Casimir bounds for a Heisenberg magnet on a graph of twelve sites and 15 bonds

Site i has spin sᵢ and spin vector Sᵢ (ħ = 1). Enclose the lowest eigenvalue E₀ of
  (a) H = 2S₁·S₂ + S₂·S₃ + 2S₂·S₄ + 2S₃·S₅ + S₃·S₆ + 2S₄·S₆ + S₄·S₇ + S₅·S₈ + 2S₆·S₈ + S₆·S₉ + S₇·S₉ + 2S₈·S₁₀ + S₈·S₁₁ + 2S₉·S₁₁ + S₉·S₁₂, with spin 1/2 on sites 1, 2, 3, 4, 5, 6, 7 and 11; 1 on sites 8, 9, 10 and 12
  (b) H = S₁·S₂ + S₂·S₃ + S₂·S₄ + S₃·S₅ + S₃·S₆ + S₄·S₆ + S₄·S₇ + S₅·S₈ + S₆·S₈ + S₆·S₉ + S₇·S₉ + S₈·S₁₀ + S₈·S₁₁ + S₉·S₁₁ + S₉·S₁₂, with spin 1 on sites 1, 3, 4, 6, 10, 11 and 12; 1/2 on sites 2, 5, 7, 8 and 9
  (c) H = 2S₁·S₂ + 2S₂·S₃ + 2S₂·S₄ + 2S₃·S₅ + 2S₃·S₆ + 2S₄·S₆ + 2S₄·S₇ + S₅·S₈ + 2S₆·S₈ + 2S₆·S₉ + S₇·S₉ + 2S₈·S₁₀ + 2S₈·S₁₁ + 2S₉·S₁₁ + 2S₉·S₁₂, with spin 1 on sites 1, 6, 10, 11 and 12; 1/2 on sites 2, 3, 4, 5, 7, 8 and 9

Bounds are rounded outwards (lower ones down, upper ones up). Percentages come from the rounded numbers as printed.

(a) Giving each term its own lowest eigenvalue, E₀ ≥ −89/4. Larger blocks can do better, and the addition of angular momenta solves some of them.

If the spins of two groups of sites add up to p ≥ q, the scalar product of their spin vectors is at least −q(p + 1). Allowing stars (a site with some of its neighbours), write H as the sum of the left sides in
  S₁·S₂ ≥ −(1/2)·(3/2) = −3/4
  2S₃·S₅ ≥ −2·(1/2)·(3/2) = −3/2
  S₈·S₁₀ ≥ −1·2 = −2
  S₉·S₁₁ ≥ −(1/2)·2 = −1
  S₂·(S₁ + S₃ + S₄) ≥ −(1/2)·(5/2) = −5/4
  S₄·(S₂ + S₆ + S₇) ≥ −5/4
  S₆·(S₃ + S₄ + S₈ + S₉) ≥ −(1/2)·4 = −2
  S₈·(S₅ + S₆ + S₁₀ + S₁₁) ≥ −1·(7/2) = −7/2
  S₉·(S₇ + S₁₁ + S₁₂) ≥ −1·3 = −3
The shared terms add up: 1 + 1 = 2 for S₁·S₂, S₈·S₁₀, S₉·S₁₁, S₂·S₄, S₄·S₆, S₆·S₈. So E₀ ≥ −65/4 = −16.25. Allowing bipartite blocks (two groups with every bond between them) gains nothing.

For an upper bound, take the state with
  S₁ + S₄ (spin 1) and S₂ coupled to spin 1/2 down, with scalar product −1 and ⟨S₁ᶻ⟩ = ⟨S₄ᶻ⟩ = −1/3, ⟨S₂ᶻ⟩ = 1/6
  S₆ + S₁₀ (spin 3/2) and S₈ coupled to spin 1/2 up, with scalar product −5/2 and ⟨S₆ᶻ⟩ = 5/18, ⟨S₈ᶻ⟩ = −1/3, ⟨S₁₀ᶻ⟩ = 5/9
  S₇ + S₁₁ + S₁₂ (spin 2) and S₉ coupled to spin 1 up, with scalar product −3 and ⟨S₇ᶻ⟩ = ⟨S₁₁ᶻ⟩ = 3/8, ⟨S₉ᶻ⟩ = −1/2, ⟨S₁₂ᶻ⟩ = 3/4
  the singlet S₃·S₅ = −3/4
In a group of sites at its largest spin p, Sᵢ acts as sᵢ/p times the group's spin, and an inner bond gives sᵢsⱼ. The moments follow from a rule: if spins p and q are coupled to total spin S with Sᶻ = S, the first has the mean z component [S(S+1) + p(p+1) − q(q+1)]/(2S + 2). A bond between separate factors of the state gives ⟨Sᵢᶻ⟩⟨Sⱼᶻ⟩. This gives ⟨H⟩ = 2·(−1/2) + 2·(−1/2) + 2·(−3/4) + 2·(−1/3)·(5/18) + (−1/3)·(3/8) + 2·(−5/6) + (5/18)·(−1/2) − 3/4 + 2·(−5/3) + (−1/3)·(3/8) + 2·(−3/4) − 3/2 = −1385/108 ≤ −12.8240.

Hence −16.25 ≤ E₀ ≤ −12.8240, a gap of 27% of the trial energy's depth below the spectrum's mean (at 0). Numerically (uncertified) E₀ ≈ −14.2792, so the lower bound has 58% of the slack.

(b) Term by term, E₀ ≥ −33/2.

Allowing stars, write H as the sum of the left sides in
  S₁·S₂ ≥ −1
  S₃·(S₂ + S₅ + S₆) ≥ −3
  S₄·(S₂ + S₆ + S₇) ≥ −3
  S₈·(S₅ + S₆ + S₁₀ + S₁₁) ≥ −(1/2)·(9/2) = −9/4
  S₉·(S₆ + S₇ + S₁₁ + S₁₂) ≥ −9/4
So E₀ ≥ −23/2 = −11.5. Allowing bipartite blocks gains nothing.

For an upper bound, take the state with
  S₂ + S₅ + S₆ (spin 2) and S₁ + S₃ + S₄ + S₈ (spin 7/2) coupled to spin 3/2 up, with scalar product −9 and ⟨S₁ᶻ⟩ = ⟨S₃ᶻ⟩ = ⟨S₄ᶻ⟩ = 27/35, ⟨S₂ᶻ⟩ = ⟨S₅ᶻ⟩ = −3/10, ⟨S₆ᶻ⟩ = −3/5, ⟨S₈ᶻ⟩ = 27/70
  S₇ + S₁₁ + S₁₂ (spin 5/2) and S₉ coupled to spin 2 down, with scalar product −7/4 and ⟨S₇ᶻ⟩ = −7/15, ⟨S₉ᶻ⟩ = 1/3, ⟨S₁₁ᶻ⟩ = ⟨S₁₂ᶻ⟩ = −14/15
  S₁₀ᶻ = −1
This gives ⟨H⟩ = −9/14 − 9/14 − 9/14 − 9/14 − 9/7 − 9/7 + (27/35)·(−7/15) − 9/28 − 9/14 + (−3/5)·(1/3) − 7/20 + (27/70)·(−1) + (27/70)·(−14/15) − 7/10 − 7/10 = −3207/350 ≤ −9.1628.

Hence −11.5 ≤ E₀ ≤ −9.1628, a gap of 26% of the trial energy's depth below the spectrum's mean (at 0).

(c) Term by term, E₀ ≥ −51/2.

Allowing stars, write H as the sum of the left sides in
  2S₁·S₂ ≥ −2·(1/2)·2 = −2
  2S₃·(S₂ + S₅ + S₆) ≥ −2·(1/2)·3 = −3
  2S₄·(S₂ + S₆ + S₇) ≥ −3
  S₈·(S₆ + S₁₀ + S₁₁) ≥ −(1/2)·4 = −2
  S₈·(S₅ + S₆ + S₁₀ + S₁₁) ≥ −9/4
  S₉·(S₆ + S₁₁ + S₁₂) ≥ −2
  S₉·(S₆ + S₇ + S₁₁ + S₁₂) ≥ −9/4
Here 1 + 1 = 2 for S₆·S₈, S₈·S₁₀, S₈·S₁₁, S₆·S₉, S₉·S₁₁, S₉·S₁₂. So E₀ ≥ −33/2 = −16.5. Allowing bipartite blocks gains nothing.

For an upper bound, take the state with
  S₁ + S₃ (spin 3/2) and S₂ coupled to spin 1 down, with scalar product −5/4 and ⟨S₁ᶻ⟩ = −5/6, ⟨S₂ᶻ⟩ = 1/4, ⟨S₃ᶻ⟩ = −5/12
  S₅ + S₁₀ + S₁₁ (spin 5/2) and S₈ coupled to spin 2 up, with scalar product −7/4 and ⟨S₅ᶻ⟩ = 7/15, ⟨S₈ᶻ⟩ = −1/3, ⟨S₁₀ᶻ⟩ = ⟨S₁₁ᶻ⟩ = 14/15
  S₆ + S₇ + S₁₂ (spin 5/2) and S₄ + S₉ (spin 1) coupled to spin 3/2 up, with scalar product −7/2 and ⟨S₄ᶻ⟩ = ⟨S₉ᶻ⟩ = −3/10, ⟨S₆ᶻ⟩ = ⟨S₁₂ᶻ⟩ = 21/25, ⟨S₇ᶻ⟩ = 21/50
This gives ⟨H⟩ = 2·(−5/6) + 2·(−5/12) + 2·(1/4)·(−3/10) + 2·(−5/12)·(7/15) + 2·(−5/12)·(21/25) + 2·(−7/10) + 2·(−7/20) − 7/20 + 2·(21/25)·(−1/3) + 2·(−7/10) − 7/20 + 2·(−7/10) + 2·(−7/10) + 2·(−3/10)·(14/15) + 2·(−7/10) ≤ −13.2588.

Hence −16.5 ≤ E₀ ≤ −13.2588, a gap of 24% of the trial energy's depth below the spectrum's mean (at 0). Numerically E₀ ≈ −15.5263, so the upper bound has 70% of the slack.